Frustrating spins 1 on an 8-site fragment of the face-centred cubic lattice

All 8 sites have spin s = 1. H = Σ J Sᵢ·Sⱼ over 13 bonds:
J = 1 on 1–4, 2–4, 2–5, 2–6, 3–4, 3–5, 4–7, 5–7, 6–8
J = x on 3–7, 4–5, 4–6, 5–6
As x rises from 0, bound the first point x* at which the ground state's total spin changes.

Bounds are rounded outwards (lower ones down, upper ones up), and the intercepts and slopes of the states' lines are rounded up. Percentages come from the printed bounds.

Write H = A + xB. For x ≤ 0, Lieb–Mattis applies to the sublattices {1,2,3,7,8} and {4,5,6}, of spins 5×1 = 5 and 3×1 = 3, so S = 2. Let E be the lowest energy with S = 2, and F that of the other 8 sectors. Certified diagonalization (<0.1 s) gives, at x = 0:
S | multiplets | energy ≥ | slope ⟨B⟩ ≤
0 | 91 | −10.089 | 3.197
1 | 232 | −11.039 | 3.103
2 | 280 | −11.668 | 3.369
3 | 238 | −10.073 | 3.106
4 | 154 | −7.829 | 3.224
5 | 76 | −5.014 | 3.043
The 3 sectors left out have energy ≥ −1.359.

Split B into solvable pieces, with S(…) summing spins:
  0.5 S(4,5,6)² ≥ 0
  S₃·S₇ ≥ −1×(1 + 1) = −2
Subtract the squares' s(s+1) terms, 1.5×2 = 3. So B ≥ −2 − 3 = −5. By Weyl, F ≥ −11.039 − 5x while E's state at x = 0 gives E ≤ −11.667 + 3.369x, so x* ≥ 0.628/8.369 ≥ 0.0750.

E and F are concave, so they lie above their chords and below their states' lines ⟨A⟩ + x⟨B⟩. The spin holds while one of E's lines is under F's chords, and has changed once one of F's lines is under E's chords. A coarse scan first finds the spin changed at x = 1.5, so start there.
x = 1.5: E ≥ −10.304 with line −6.516 − 2.524x, and F ≥ −10.737 (S = 1) with line −7.053 − 2.455x.
  −11.667 + 3.369x minus F's chord is −0.628 at 0 and 4.1235 at 1.5, so x* ≥ 1.5×0.628/4.7515 ≥ 0.19.
  −7.053 − 2.455x minus E's chord is 4.615 at 0 and −0.4315 at 1.5, so x* ≤ 1.5×4.615/5.0465 ≤ 1.38.
x = 1: E ≥ −9.66 with line −9.934 + 0.275x, and F ≥ −9.632 (S = 1) with line −7.78 − 1.85x.
  −11.667 + 3.369x minus F's chord is −0.628 at 0 and 1.334 at 1, so x* ≥ 1×0.628/1.962 ≥ 0.32.
  −7.78 − 1.85x minus E's chord is 0.03 at 1 and −0.251 at 1.5, so x* ≤ 1 + 0.5×0.03/0.281 ≤ 1.06.
x = 0.5: E ≥ −10.218 with line −11.302 + 2.17x, and F ≥ −9.724 (S = 1) with line −10.74 + 2.036x.
  [0, 0.5] is safe: at worst, where two of E's lines meet at 0.365/1.199, −10.641 < −10.239.
  [0.5, 1] is safe: at worst, at 1, −9.659 < −9.632.
  −9.934 + 0.275x minus F's chord is −0.027 at 1 and 1.2155 at 1.5, so x* ≥ 1 + 0.5×0.027/1.2425 ≥ 1.010.
x = 1.07: E ≥ −9.646 with line −9.791 + 0.137x, and F ≥ −9.766 (S = 1) with line −7.64 − 1.986x.
  −9.934 + 0.275x minus F's chord is −0.027 at 1 and 0.12625 at 1.07, so x* ≥ 1 + 0.07×0.027/0.15325 ≥ 1.0123.
  −7.78 − 1.85x minus E's chord is 0.03 at 1 and −0.1135 at 1.07, so x* ≤ 1 + 0.07×0.03/0.1435 ≤ 1.0147.

So 1.0123 ≤ x* ≤ 1.0147. The width is 0.24% of the lower end, and Weyl's bound reached 7.4% of that end. To first order in x, S = 1 would cross at (−11.039 + 11.668)/(3.369 − 3.103) ≈ 2.36. Classical spins start to cant near 0.333. Further diagonalization finds a ground state with S = 1 at x = 1.02 and 1.5; S = 0 at x = 2 and 3; S = 1 at x = 5 and 10.